The equation of state of the Hubbard model on the three-leg ladder

Spin-½ electrons move on an infinite one-dimensional lattice with sites A, B and C in each cell. Each cell's bonds, with the far end's cell offset in brackets, are of three types:
  α (legs): A–A(1), C–C(1)
  β (legs): B–B(1)
  γ (rungs): A–B, B–C
Coordination numbers are 3 for A and C, and 4 for B.

  H = −Σ_bonds t T_ij + Σ_sites U d_i,

with T_ij = Σ_σ (c†_iσ c_jσ + h.c.), n_i = n_i↑ + n_i↓ and d_i = n_i↑ n_i↓. Here t = 1 and U = 16. Let e(n) be the ground-state energy per site at n electrons per site. What do bounds on it prove about the chemical potential, the charge gap at n = 1 and phase separation?

Bounds are rounded outwards (lower ones down, upper ones up), the lines' intercepts down and trial values Φ up. Percentages come from the printed numbers.

Lower bounds come from Anderson's argument. In a symmetry-averaged state equivalent terms have equal means, so one cell of H − μ Σ n_i has the same mean as any cluster operator h with the same total coefficient for each type of term. That mean is at least the lowest level of h over all particle numbers. The equivalent sites are A ~ C. The coefficients are optimized on the sites A0 B0 A1 B1, and then on A0 B0 A1 B1 C1 A2 B2, there with T_ij and S_i·S_j allowed on further pairs (S_i the spin at i), in 2 s a point. Sites are named by position, so B1 is site B of cell 1. Upper bounds are from matrix-product states of bond dimension up to 56. The gap between the two is given relative to the energy that the upper bound gains over uncorrelated sites, filled at random so as to minimize just the on-site terms.

At n = 1, with sites numbered from 1 as listed, the coefficients on four sites, at μ = 8, round to
  h = −2 T_13 − T_24 − 2(T_12 + T_34)/2 + 32(d_1 + d_3)/2 + 16(d_2 + d_4)/2 − 16(n_1 + n_3)/2 − 8(n_2 + n_4)/2.
With 0, 1, 2, … electrons the lowest levels are about 0.00, −10.19, −17.61, −22.18, −25.587, −22.18, −17.61, −10.19, 0.00. The proved minimum gives e ≥ [−25.5873 + 8 × 3]/3 ≥ −0.530.

The table's other lower bounds, including all those on 7 sites, come from separate certificates that are not shown. Unless stated otherwise, what follows uses the better lower bound in each row. Each certificate holds at every density, as a line of slope μ below e(n).
n | lower bound, 4 sites | lower bound, 7 sites | upper bound | uncorrelated sites | gap | the better bound's line
1/6 | −0.570 | −0.547 | −0.502 | 0 | 9.0% | −0.096 − 2.708n
1/3 | −1.004 | −0.910 | −0.779 | 0 | 17% | −0.564 − 1.038n
1/2 | −1.328 | −1.021 | −0.890 | 0 | 15% | −0.883 − 0.277n
2/3 | −1.125 | −0.976 | −0.819 | 0 | 19% | −1.572 + 0.893n
5/6 | −0.860 | −0.715 | −0.570 | 0 | 25% | −2.304 + 1.906n
1 | −0.530 | −0.291 | −0.243 | 0 | 20% | −8.293 + 8.002n
7/6 | 1.807 | 1.952 | 2.097 | 2.667 | 25% | −14.491 + 14.094n
Exactly, e(0) = 0 and e(2) = 16.

Since e is convex, its slopes on either side of n lie between those of any chords to a lower and a higher density. The best chords give:
  n = 1/6: μ ≥ (−0.547 − 0)/(1/6) ≥ −3.29 and μ ≤ (−0.779 + 0.547)/(1/6) ≤ −1.39
  n = 1/3: μ ≥ (−0.910 + 0.502)/(1/6) ≥ −2.45 and μ ≤ (−0.890 + 0.910)/(1/6) ≤ 0.12
  n = 1/2: μ ≥ (−1.021 + 0.779)/(1/6) ≥ −1.46 and μ ≤ (−0.819 + 1.021)/(1/6) ≤ 1.22
  n = 2/3: μ ≥ (−0.976 + 0.890)/(1/6) ≥ −0.52 and μ ≤ (−0.243 + 0.976)/(1/3) ≤ 2.20
  n = 5/6: μ ≥ (−0.715 + 0.819)/(1/6) ≥ 0.62 and μ ≤ (−0.243 + 0.715)/(1/6) ≤ 2.84
  n = 1: μ ≥ (−0.291 + 0.570)/(1/6) ≥ 1.67 and μ ≤ (2.097 + 0.291)/(1/6) ≤ 14.33
  n = 7/6: μ ≥ (1.952 + 0.243)/(1/6) ≥ 13.17 and μ ≤ (16 − 1.952)/(5/6) ≤ 16.86
The charge gap at n = 1, the jump of the slope, is at most 14.33 − 1.67 = 12.66. Chords cannot show that it is positive.

If two densities coexist, e is linear between them. That rules out these pairs, and any that enclose them:
  0 and 1/3: mixed with weights 1/2 and 1/2, they have energy at least −0.455, but e(1/6) ≤ −0.502;
  1/6 and 2/3: mixed with weights 2/3 and 1/3, they have energy at least −0.690, but e(1/3) ≤ −0.779;
  1/3 and 5/6: mixed with weights 2/3 and 1/3, they have energy at least −0.845, but e(1/2) ≤ −0.890;
  1/2 and 1: mixed with weights 2/3 and 1/3, they have energy at least −0.778, but e(2/3) ≤ −0.819;
  5/6 and 7/6: mixed with weights 1/2 and 1/2, they have energy at least 0.618, but e(1) ≤ −0.243;
  1 and 2: mixed with weights 5/6 and 1/6, they have energy at least 2.424, but e(7/6) ≤ 2.097.

At a given μ the density minimizes e − μn. A line a + sn and a trial value Φ of e − μn then require a + (s − μ)n ≤ Φ.
  At μ = 0.5 the state with n = 2/3 reaches −1.152, so n ≥ (−1.152 + 0.564)/(−1.038 − 0.5) ≥ 0.38 and n ≤ (−1.152 + 2.304)/(1.906 − 0.5) ≤ 0.82.
  At μ = 4 the state with n = 1 reaches −4.243, so n ≥ (−4.243 + 2.304)/(1.906 − 4) ≥ 0.92 and n ≤ (−4.243 + 8.293)/(8.002 − 4) ≤ 1.02.
  At μ = 7.5 the state with n = 1 reaches −7.743, so n ≥ (−7.743 + 2.304)/(1.906 − 7.5) ≥ 0.97 and n ≤ (−7.743 + 14.491)/(14.094 − 7.5) ≤ 1.03.
  At μ = 10.5 the state with n = 1 reaches −10.743, so n ≥ (−10.743 + 2.304)/(1.906 − 10.5) ≥ 0.98 and n ≤ (−10.743 + 14.491)/(14.094 − 10.5) ≤ 1.05.